Choosing operators to bound an electron attachment energy: one B–C σ bond and one C–O π bond of the molecule B=C=O

The molecule CHBO (SMILES B=C=O). Bond lengths in Å: B–C 1.39; C–O 1.18. We keep 4 electrons in 4 localized RHF/def2-SVP orbitals, and freeze the other 16. Filled in the mean field: 1 = σ(B–C), 2 = π(C–O). Empty: 3 = π*(C–O), 4 = σ*(B–C).

Let a_p and b_p remove an up and a down electron from orbital p, and E_pq = a_p†a_q + b_p†b_q. Then H = Σ h_pq E_pq + ½ Σ (pq|rs) (E_pq E_rs − δ_qr E_ps) is defined by these rounded integrals, with h_pq = h_qp and (pq|rs) = (qp|rs) = (rs|pq). Any others are set to zero. That can drop small repulsion integrals, apart from their mean field, which we add to h. With that and the rounding, this H is only a model of the active space. Energies are in millihartree.
h11 = −2285, h22 = −1872, h33 = −1607, h44 = −964, h14 = 204, h23 = −112
(11|11) = 698, (11|22) = 362, (11|33) = 475, (11|44) = 628, (22|22) = 585, (22|33) = 541, (22|44) = 346, (33|33) = 584, (33|44) = 449, (44|44) = 613
(12|12) = 18, (13|13) = 48, (14|14) = 124, (23|23) = 160, (24|24) = 8, (34|34) = 26
(11|14) = −76, (11|23) = 115, (22|14) = −68, (22|23) = −90, (33|14) = −109, (33|23) = 6, (44|14) = −57, (44|23) = 103
(12|13) = 28, (12|24) = −7, (12|34) = −18, (13|24) = −14, (13|34) = −31, (14|23) = −39, (24|34) = 12

Let E₁ be the lowest energy of this finite-basis H for 4 electrons with total spin 0 (sector 1), and E₂ that for 5 electrons with total spin 1/2 (sector 2), in the same orbitals. To bound E₂ − E₁ we need both energies from both sides. ⟨H⟩ is linear in the moments γ_pq = ⟨E_pq⟩ and Γ(pq|rs) = ⟨E_pq E_rs⟩ − δ_qr γ_ps, the spin-free one- and two-electron reduced density matrices (RDMs). As H is real, we can take the state to be real, with γ_pq = γ_qp and Γ(pq|rs) = Γ(rs|pq) = Γ(qp|sr). Minimizing ⟨H⟩ over all values of the moments that meet a chosen set of necessary conditions is a semidefinite program, and gives a lower bound (the variational 2-RDM method, or bootstrap).

Our operators are the excitations E_pq, the triplet excitations M_pq = √6 b_p†a_q, the singlet pairs S_pq = b_q a_p + b_p a_q, the triplet pairs T_pq = √6 a_q a_p, the hole pairs S† and T†, and c_p = √2 a_p and c†. The square roots only clear fractions. Averaging a state over all directions of its spin leaves γ and Γ unchanged, so we always do so, for trial states too. Then γ and Γ determine the averages of our operators' products. Normal ordering gives
⟨E_pq†E_rs⟩ = δ_pr γ_qs + Γ(qp|rs)
⟨S_pq†S_rs⟩ = Γ(pr|qs) + Γ(ps|qr)
For holes, add 2δ_pq w_rs + 2δ_rs w_pq − δ_ps w_rq − δ_rq w_ps to each Γ(pq|rs), where w = δ − γ.

The N-representability conditions that we impose are:
- Sum rules, two for the number of electrons and one for the total spin: in sector 1, Σ γ_pp = 4, Σ_r Γ(pq|rr) = 3γ_pq and Σ_r Γ(pr|rq) = 0, and in sector 2, Σ γ_pp = 5, Σ_r Γ(pq|rr) = 4γ_pq and Σ Γ(pq|qp) = −4.
- Box bounds: 0 ≤ γ_pp ≤ 2, 0 ≤ Γ(pp|qq) ≤ 4, and any other γ is within ±1 and Γ within ±2.
- ⟨A†A⟩ ≥ 0 for each single operator A above.
- The square O†O has ⟨O†O⟩ ≥ 0 for every real combination O of the operators in a chosen basis, so that their moment matrix ⟨A†B⟩ is positive semidefinite. It has a block for each type of operator, and the constant 1 counts as type E. Complete blocks give the P (S, T), Q (S†, T†) and G (E, M) conditions.

This H is small enough to diagonalize, so we do that first. To make a trial state for each sector, we take the main kets of its exact lowest state, and optimize and round their amplitudes. Each trial state, which we don't normalize, gives an upper bound. In its kets, pq creates the singlet pair a_p†b_q† + a_q†b_p†, pp creates a_p†b_p†, and a lone p creates a_p†.
ψ₁ = 500|11 22⟩ − 86|11 33⟩ − 24|22 44⟩ + 14|11 23⟩ − 13|22 33⟩ − 6|12 34⟩ + 5|33 44⟩ + 4|14 23⟩
Its energy is U₁ ≈ −5656.089, and its correlation energy, counted from its first ket, is 37. The orbitals hold 1.99, 1.94, 0.06 and 0.01 electrons.

ψ₂ = 200|11 22 3⟩ + 16|14 22 3⟩ − 9|22 44 3⟩ + 6|13 22 4⟩ + 2|12 33 4⟩ − 2|14 33 2⟩
Its energy is U₂ ≈ −5422.929, and its correlation energy, counted from the determinant of its most occupied natural orbitals, is 8.8. The orbitals hold 1.99, 2.00, 1.00 and 0.01 electrons. We also solve each sector with complete blocks beforehand, and use those bounds and the exact energies to decide when to stop.

Each sector's gap is its U minus its lower bound, a gain is a rise of that bound, and the window on E₂ − E₁ is the sum of the two gaps. We use one basis for both sectors. We start from 38 operators, and add 4 by a quick search in sector 1 that, after each solve, takes the candidate with the highest estimated gain per operator. That gives this basis:
Complete blocks: M, S, T, T†
Block E: E14, E23, E32, E41
The bounds are then −5661.84 and −5449.55.

At each step we look for single operators or groups of up to three that would rule out either sector's minimizer, and shortlist them by cheap estimates that use the trial states. We try each candidate by solving both sectors again, and keep the one that narrows the window most per operator. Those that we show or work through are picked afterwards: the winner, the best for each sector alone, and a sample that favours the better ones. We give each with the lowest eigenvalue that its block would have at each sector's minimizer. It can gain only where that is negative. Choices are made before rounding, and ties or very near ties are broken arbitrarily. Gains, losses and computed bounds follow from the rounded gaps, so a very small gain or loss shows as zero. Moments, matrix entries, weights and other diagnostics are each rounded from unrounded values, so they can disagree in the last digits, or show as zero when small. Numbers are computed in floating point unless they are called proved. Proved bounds are rounded outwards, and their differences come from the printed numbers. By the minimizer we mean the optimal moments, taken near their analytic centre if they aren't unique.

The dual solution is a certificate: it writes ⟨H⟩ as the bound plus nonnegative terms, such as weighted squares. A term's slack is its value in ψ, so the slacks add up to the gap and show where the bound, or ψ, falls short. In a tight certificate, an operator's square can therefore have a large weight only if the operator nearly annihilates ψ. A certificate's split into squares isn't unique, so squares that we quote in different places can come from different splits.

Step 1. The gaps are 5.75 and 26.62. We try 13 candidates, and show 6.
Sector 1. The off-diagonal moments that lower the minimizer's energy most, relative to ψ₁, are Γ(14|14) = −0.14 (−0.10 in ψ₁; coefficient 124 in ⟨H⟩, counting every term with this moment), Γ(14|33) = 0.016 (0.002 in ψ₁; coefficient −218 in ⟨H⟩), Γ(23|23) = −0.348 (−0.333 in ψ₁; coefficient 160 in ⟨H⟩) and Γ(13|13) = −0.09 (−0.05 in ψ₁; coefficient 48 in ⟨H⟩).
The minimizer in sector 1 has Γ(12|34) = 0.029 (0.014 in ψ₁; coefficient −36 in ⟨H⟩), Γ(34|43) = −0.006 (0.001 in ψ₁; coefficient 26 in ⟨H⟩), γ11 = 1.986, γ44 = 0.012 and Γ(12|21) = −1.921. For O = E34 − 0.4 E21,
⟨O†O⟩ = [γ44 + Γ(34|43)] + 0.16[γ11 + Γ(12|21)] − 0.8Γ(12|34) = 0.0060 + 0.0104 − 0.0232 = −0.0068, against 0.0053 in ψ₁.
add | eigenvalue in sector 1 | in sector 2 | gain in sector 1 | in sector 2
E21, E34 | −0.0063 | 0 | 0.21 | 0.00
E22 | −0.00063 | −0.0049 | 0.01 | 0.08
E33 | −0.0020 | −0.012 | 0.33 | 1.24
S11†, S22†, S33† | −0.040 | −0.46 | 1.57 | 17.26
S22†, S23† | −0.0037 | −0.10 | 0.45 | 3.24
S22†, S33† | −0.0072 | −0.45 | 0.20 | 16.58
We keep S22† and S33†. Since S22† puts an electron into the nearly full π(C–O), it nearly annihilates ψ₂, and its square averages to about 0 there. The new certificate in sector 2 has S22† in the square of S22† + 0.3 S33†, with weight 117, and its cross terms with S22† supply 138 of the coefficient 160 of Γ(23|23) in ⟨H⟩.

Step 2. The gaps are 5.55 and 10.04. We try 10 candidates, and show 6.
The minimizer in sector 2 has Γ(14|23) = 0.12 (0.03 in ψ₂; coefficient −78 in ⟨H⟩) and Γ(14|41) = 0.000 (0.007 in ψ₂; coefficient 124 in ⟨H⟩). For A = E14, B = E32 and C = E11,
⟨A†A⟩ = γ44 + Γ(14|41) = 0.0282
⟨A†B⟩ = Γ(14|23) = 0.124, ⟨B†B⟩ = γ22 + Γ(23|32) = 1.00
⟨A†C⟩ = γ14 + Γ(11|14) = 0.280, ⟨B†C⟩ = Γ(11|23) = −0.08, ⟨C†C⟩ = γ11 + Γ(11|11) = 3.94
So O = A − 0.1B − 0.07C has ⟨O†O⟩ = −0.0076, against 0.010 in ψ₂.
add | eigenvalue 1 | eigenvalue 2 | gain 1 | gain 2
1 | −0.000021 | −0.021 | 0.00 | 2.70
E11 | −0.000025 | −0.022 | 0.00 | 2.87
E21, E34 | −0.0057 | 0 | 0.39 | 0.00
E33 | −0.0021 | −0.020 | 0.35 | 2.39
S11† | −0.038 | −0.079 | 1.37 | 0.68
S23† | −0.0067 | −0.023 | 0.87 | 2.82
We keep S23†, which puts a singlet pair into π(C–O) and π*(C–O). Since S23† puts an electron into the nearly full π(C–O), it nearly annihilates ψ₂, and its square averages to about 0 there. The new certificate in sector 2 has S23† in the square of S23† − 0.8 S22† − 0.41 S33†, with weight 117.

Step 3. The gaps are 4.68 and 7.22. We try 9 candidates, and show 7.
The minimizer in sector 2 has Γ(14|23) = 0.11 (0.03 in ψ₂; coefficient −78 in ⟨H⟩) and Γ(14|41) = 0.002 (0.007 in ψ₂; coefficient 124 in ⟨H⟩). For A = E14, B = E33 and C = E32,
⟨A†A⟩ = γ44 + Γ(14|41) = 0.0245
⟨A†B⟩ = Γ(14|33) = 0.129, ⟨B†B⟩ = γ33 + Γ(33|33) = 1.00
⟨A†C⟩ = Γ(14|23) = 0.107, ⟨B†C⟩ = γ23 + Γ(23|33) = −0.05, ⟨C†C⟩ = γ22 + Γ(23|32) = 1.00
So O = A − 0.13B − 0.1C has ⟨O†O⟩ = −0.0048, against 0.011 in ψ₂.
add | eigenvalue 1 | eigenvalue 2 | gain 1 | gain 2
E11 | −0.000017 | −0.017 | 0.01 | 2.13
E21, E34 | −0.0061 | 0 | 0.92 | 0.00
E22 | −0.00041 | −0.017 | 0.04 | 2.07
E33 | −0.0034 | −0.017 | 0.56 | 2.02
E44 | −0.000001 | −0.00023 | 0.00 | 0.05
S11† | −0.035 | −0.088 | 0.78 | 0.71
S44† | −0.000055 | −0.00056 | 0.01 | 0.02
We keep E33, which counts the electrons in π*(C–O). To see why E14 and E33 go together, note that E14|14 22 3⟩ = 2 E33|11 22 3⟩ and E14|13 22 4⟩ = −E33|11 22 3⟩. In ψ₂, |14 22 3⟩, |13 22 4⟩ and |11 22 3⟩ have amplitudes 16, 6 and 200, so they cancel in E14 − 0.13 E33. Its square averages to 0.0066 in ψ₂, against 0.022 for E14 alone. The new certificate in sector 2 has E33 in the square of E14 − 0.42 E23 − 0.14 E33 + 0.08 E41 + …, with weight 252, and its cross terms with E33 supply −74 of the coefficient −218 of Γ(14|33) in ⟨H⟩.

Step 4. The gaps are 4.12 and 5.20. We try 13 candidates, and show 7.
The minimizer in sector 2 has Γ(13|13) = −0.071 (0.00 in ψ₂; coefficient 48 in ⟨H⟩), γ11 = 1.982, γ33 = 1.003, Γ(11|11) = 1.97 and Γ(33|33) = 0.01. For O = S33† + 0.9 S11†,
⟨O†O⟩ = [4 − 4γ33 + 2Γ(33|33)] + 0.81[4 − 4γ11 + 2Γ(11|11)] + 3.6Γ(13|13) = 0.01 + 0.01 − 0.26 = −0.24, against 0.006 in ψ₂.
add | eigenvalue 1 | eigenvalue 2 | gain 1 | gain 2
1 | −0.00015 | −0.00031 | 0.01 | 0.05
E13, E24 | 0 | −0.0033 | 0.00 | 0.52
E13, E31 | 0 | −0.0013 | 0.00 | 0.12
E13, E31, E34 | 0 | −0.0072 | 0.00 | 0.97
E22 | −0.00016 | −0.00035 | 0.01 | 0.05
S11† | −0.039 | −0.13 | 0.73 | 2.32
S44† | −0.00028 | −0.0012 | 0.02 | 0.14
We keep S11†, which puts a singlet pair into σ(B–C). The new certificate in sector 2 has S11† in the square of S23† + 0.88 S33† + 0.33 S22† + 0.31 S11†, with weight 41, and its cross terms with S11† supply 45 of the coefficient 48 of Γ(13|13) in ⟨H⟩.

Step 5. The gaps are 3.39 and 2.875. We try 14 candidates, and show 7.
Sector 1. Slack in each block or other part of the certificate, leaving out any that rounds to zero: single operators 0.33, E 0.29, M 1.13, S 0.44, S† 0.36, T 0.42, T† 0.42.
Sector 1. Terms with most slack, taking at most one from each block: the square of M12 − 0.48 M13 + 0.2 M21 + 0.11 M24 + … with weight 35 has 0.5; the square of E14 − 0.09 E23 + 0.06 E41 − 0.05 E32 + … with weight 470 has 0.29.
The minimizer in sector 1 has Γ(14|14) = −0.119 (−0.096 in ψ₁; coefficient 124 in ⟨H⟩) and Γ(13|13) = −0.075 (−0.050 in ψ₁; coefficient 48 in ⟨H⟩). For A = S11†, B = S44† and C = S33†,
⟨A†A⟩ = 4 − 4γ11 + 2Γ(11|11) = 0.0160
⟨A†B⟩ = 2Γ(14|14) = −0.238, ⟨B†B⟩ = 4 − 4γ44 + 2Γ(44|44) = 3.98
⟨A†C⟩ = 2Γ(13|13) = −0.150, ⟨B†C⟩ = 2Γ(34|34) = 0.01, ⟨C†C⟩ = 4 − 4γ33 + 2Γ(33|33) = 3.87
So O = A + 0.06B + 0.04C has ⟨O†O⟩ = −0.0040, against 0.0014 in ψ₁.
add | eigenvalue 1 | eigenvalue 2 | gain 1 | gain 2
E11 | −0.000003 | −0.00039 | 0.00 | 0.050
E12, E21, E34 | −0.0078 | −0.000052 | 0.82 | 0.000
E12, E43 | −0.0062 | 0 | 0.54 | 0.000
E13, E24 | 0 | −0.0029 | 0.00 | 0.334
E13, E43 | 0 | −0.00059 | 0.00 | 0.016
S14† | −0.00071 | −0.0063 | 0.07 | 0.411
S44† | −0.0066 | −0.0056 | 0.54 | 0.267
We keep S44†, which puts a singlet pair into σ*(B–C). Note that S11†|22 44⟩ = S44†|11 22⟩. These kets have amplitudes −24 and 500 in ψ₁, so they cancel in S11† + 0.048 S44†. Its square averages to 0.0026 in ψ₁, against 0.012 for S11† alone. The new certificate in sector 1 has S44† in the square of S11† + 0.06 S44† + 0.04 S22† + 0.04 S33† + …, with weight 178, and its cross terms with S44† supply 40 of the coefficient 124 of Γ(14|14) in ⟨H⟩.

Step 6. The gaps are 2.850 and 2.608. We try 13 candidates, and show 9.
The minimizer in sector 1 has Γ(12|34) = 0.028 (0.014 in ψ₁; coefficient −36 in ⟨H⟩), Γ(34|43) = −0.003 (0.001 in ψ₁; coefficient 26 in ⟨H⟩), γ11 = 1.991, γ44 = 0.009 and Γ(12|21) = −1.932. For O = E34 − 0.4 E21,
⟨O†O⟩ = [γ44 + Γ(34|43)] + 0.16[γ11 + Γ(12|21)] − 0.8Γ(12|34) = 0.0060 + 0.0094 − 0.0224 = −0.0070, against 0.0053 in ψ₁.
add | eigenvalue 1 | eigenvalue 2 | gain 1 | gain 2
1 | −0.00012 | −0.000056 | 0.005 | 0.002
E12, E21, E34 | −0.0077 | −0.00016 | 0.990 | 0.003
E12, E43 | −0.0070 | 0 | 0.812 | 0.000
E13, E24 | 0 | −0.0021 | 0.000 | 0.216
E13, E24, E43 | 0 | −0.0029 | 0.000 | 0.255
E21, E34 | −0.0064 | −0.00014 | 0.890 | 0.002
E22 | −0.00013 | −0.000070 | 0.005 | 0.006
E44 | −0.000036 | −0.00036 | 0.013 | 0.154
S14† | −0.00069 | −0.0030 | 0.015 | 0.387
We keep E21 and E34.

Step 7. The gaps are 1.960 and 2.606. We try 17 candidates, and show 9.
Sector 2. Slack by part: single operators 0.55, E 0.26, M 0.93, S 0.32, S† 0.12, T† 0.43.
Sector 2. Terms with most slack: the square of M14 − 0.08 M23 + 0.07 M44 + 0.06 M22 + … with weight 223 has 0.45; the square of T14† + … with weight 114 has 0.34.
Sector 2. Off the diagonal, the energy is lowered most by Γ(13|34) = 0.018 (−0.015 in ψ₂; coefficient −62 in ⟨H⟩), Γ(14|22) = 0.257 (0.245 in ψ₂; coefficient −136 in ⟨H⟩), Γ(14|33) = 0.129 (0.123 in ψ₂; coefficient −218 in ⟨H⟩) and Γ(11|14) = 0.136 (0.128 in ψ₂; coefficient −152 in ⟨H⟩).
The minimizer in sector 2 has γ44 = 0.018 (0.014 in ψ₂) and Γ(12|43) = 0.0024 (0.0000 in ψ₂; coefficient −36 in ⟨H⟩). For A = S14†, B = S23† and C = S44†,
⟨A†A⟩ = 2 − γ11 − γ44 + Γ(11|44) + Γ(14|41) = 0.0171
⟨A†B⟩ = Γ(12|43) + Γ(13|42) = 0.0049, ⟨B†B⟩ = 2 − γ22 − γ33 + Γ(22|33) + Γ(23|32) = 0.000
⟨A†C⟩ = −2γ14 + 2Γ(14|44) = −0.272, ⟨B†C⟩ = 2Γ(24|34) = −0.040, ⟨C†C⟩ = 4 − 4γ44 + 2Γ(44|44) = 3.94
So O = A − 0.7B + 0.06C has ⟨O†O⟩ = −0.0049, against 0.0010 in ψ₂.
add | eigenvalue 1 | eigenvalue 2 | gain 1 | gain 2
1 | −0.000003 | −0.000062 | 0.000 | 0.003
E11 | −0.000006 | −0.00041 | 0.000 | 0.059
E12, E24 | −0.0012 | −0.00014 | 0.104 | 0.003
E12, E43 | −0.0029 | −0.000032 | 0.348 | 0.001
E24, E31 | −0.0011 | −0.0033 | 0.064 | 0.473
E31 | −0.00035 | −0.0026 | 0.046 | 0.447
E42 | 0 | −0.000003 | 0.000 | 0.000
S12†, S13† | 0 | −0.0050 | 0.000 | 0.225
S14† | −0.0014 | −0.0030 | 0.018 | 0.385
We keep E31, which moves an electron from σ(B–C) to π*(C–O). Note that E34|14 22 3⟩ = E31|11 22 3⟩ and E34|13 22 4⟩ = E31|11 22 3⟩. In ψ₂, |14 22 3⟩, |13 22 4⟩ and |11 22 3⟩ have amplitudes 16, 6 and 200, so they cancel in E34 − 0.11 E31. Its square averages to 0.0022 in ψ₂, against 0.014 for E34 alone. The new certificate in sector 2 has E31 in the square of E34 − 0.98 E21 − 0.14 E31, with weight 116, and its cross terms with E31 supply −33 of the coefficient −62 of Γ(13|34) in ⟨H⟩.

Step 8. The gaps are 1.914 and 2.159. We try 17 candidates, and show 6.
Sector 1. Off the diagonal, the energy is lowered most by Γ(14|14) = −0.109 (−0.096 in ψ₁; coefficient 124 in ⟨H⟩), Γ(14|33) = 0.007 (0.002 in ψ₁; coefficient −218 in ⟨H⟩), Γ(14|23) = 0.069 (0.055 in ψ₁; coefficient −78 in ⟨H⟩) and Γ(23|23) = −0.339 (−0.333 in ψ₁; coefficient 160 in ⟨H⟩).
The minimizer in sector 2 has γ44 = 0.0176 (0.0143 in ψ₂) and Γ(12|43) = 0.0020 (0.0000 in ψ₂; coefficient −36 in ⟨H⟩). For A = S14†, B = S23† and C = S44†,
⟨A†A⟩ = 2 − γ11 − γ44 + Γ(11|44) + Γ(14|41) = 0.0180
⟨A†B⟩ = Γ(12|43) + Γ(13|42) = 0.0040, ⟨B†B⟩ = 2 − γ22 − γ33 + Γ(22|33) + Γ(23|32) = 0.0004
⟨A†C⟩ = −2γ14 + 2Γ(14|44) = −0.274, ⟨B†C⟩ = 2Γ(24|34) = −0.041, ⟨C†C⟩ = 4 − 4γ44 + 2Γ(44|44) = 3.94
So O = A − 0.6B + 0.06C has ⟨O†O⟩ = −0.0024, against 0.0010 in ψ₂.
add | eigenvalue 1 | eigenvalue 2 | gain 1 | gain 2
E11 | −0.00037 | −0.00058 | 0.012 | 0.055
E12, E13, E24 | −0.0019 | −0.0033 | 0.177 | 0.293
E12, E43 | −0.0028 | −0.000041 | 0.329 | 0.008
E13, E24 | −0.0014 | −0.0030 | 0.033 | 0.287
E44 | −0.000025 | −0.00049 | 0.007 | 0.205
S14† | −0.0012 | −0.0023 | 0.017 | 0.185
We keep E44, which counts the electrons in σ*(B–C).

Step 9. The gaps are 1.907 and 1.954. We try 15 candidates, and show 7.
The minimizer in sector 2 has Γ(12|13) = 0.0010 (0.0000 in ψ₂; coefficient 56 in ⟨H⟩). For A = E13 and B = E21,
⟨A†A⟩ = γ33 + Γ(13|31) = 0
⟨A†B⟩ = Γ(12|13) = 0.00100, ⟨B†B⟩ = γ11 + Γ(12|21) = 0.0016
So O = A − 0.5B has ⟨O†O⟩ = −0.00060, against 0.0032 in ψ₂.
add | eigenvalue 1 | eigenvalue 2 | gain 1 | gain 2
E11 | −0.00039 | −0.00084 | 0.013 | 0.011
E12 | −0.00062 | −0.000034 | 0.100 | 0.007
E12, E43 | −0.0028 | −0.000041 | 0.327 | 0.009
E13 | −0.000028 | −0.00058 | 0.001 | 0.074
E13, E24 | −0.0010 | −0.0022 | 0.029 | 0.253
E42 | 0 | −0.00012 | 0.000 | 0.027
E43 | −0.000044 | −0.000006 | 0.006 | 0.002
We keep E12 and E43. The new certificate in sector 1 has E43 in the square of E12 + 0.68 E34 − 0.32 E21 − 0.29 E43 + …, with weight 100.

With 12 operators added, the gaps are 1.580 and 1.945. We stop here, because little is left to gain in this way. Complete blocks would leave 1.326 and 1.370. This is what each of the earlier choices is now worth:
operators | loss in sector 1 if removed | in sector 2
S22†, S33† | 2.21 | 21.78
S23† | 0.575 | 3.49
E33 | 0.742 | 3.42
S11† | 1.56 | 2.53
S44† | 0.755 | 0.328
E21, E34 | 0.436 | 0.509
E31 | 0.026 | 0.503
E44 | 0.005 | 0.206

The sum-of-squares certificate for the conditions that we chose, rounded to rational numbers and verified in exact arithmetic, proves E₁ ≥ −5657.670. These are some of its main squares:
weight | operator | slack
445 | E14 − 0.12 E23 − 0.06 E32 + 0.06 E41 + … | 0.25
105 | S33 − 0.18 S14 + 0.18 S22 − 0.1 S23 + … | 0.05
77 | S23† − 0.89 S22† − 0.13 S33† + … | 0.14
27 | M23 − 0.67 M14 + 0.62 M22 − 0.29 M44 + … | 0.06
Note that E14|22 44⟩ = E41|11 22⟩. These kets have amplitudes −24 and 500 in ψ₁, so they cancel in E14 + 0.048 E41. Its square averages to 0.0015 in ψ₁, against 0.0062 for E14 alone.

The sum-of-squares certificate for the conditions that we chose, rounded to rational numbers and verified in exact arithmetic, proves E₂ ≥ −5424.875. These are some of its main squares:
weight | operator | slack
554 | E14 − 0.17 E23 − 0.14 E33 + 0.12 E44 + … | 0.13
179 | M14 − 0.29 M23 + 0.16 M44 + 0.09 M11 + … | 0.20
121 | E34 − E21 − 0.14 E31 − 0.06 E12 + … | 0.15
31 | S14 − 0.51 S33 − 0.38 S44 − 0.09 S11 + … | 0.06
Note that S14|14 22 3⟩ = S11|11 22 3⟩ and S14|13 22 4⟩ = −0.5 S11|11 22 3⟩. In ψ₂, |14 22 3⟩, |13 22 4⟩ and |11 22 3⟩ have amplitudes 16, 6 and 200, so they cancel in S14 − 0.065 S11. Its square averages to 0.00089 in ψ₂, against 0.018 for S14 alone.

With the trial states, we have proved −5657.670 ≤ E₁ ≤ −5656.089 and −5424.875 ≤ E₂ ≤ −5422.928, and so 231.214 ≤ E₂ − E₁ ≤ 234.742. In particular, sector 1 is the lower. This holds for this rounded H, and is not a bound for the real molecule. Our earlier diagonalization gave E₂ − E₁ ≈ 233.112.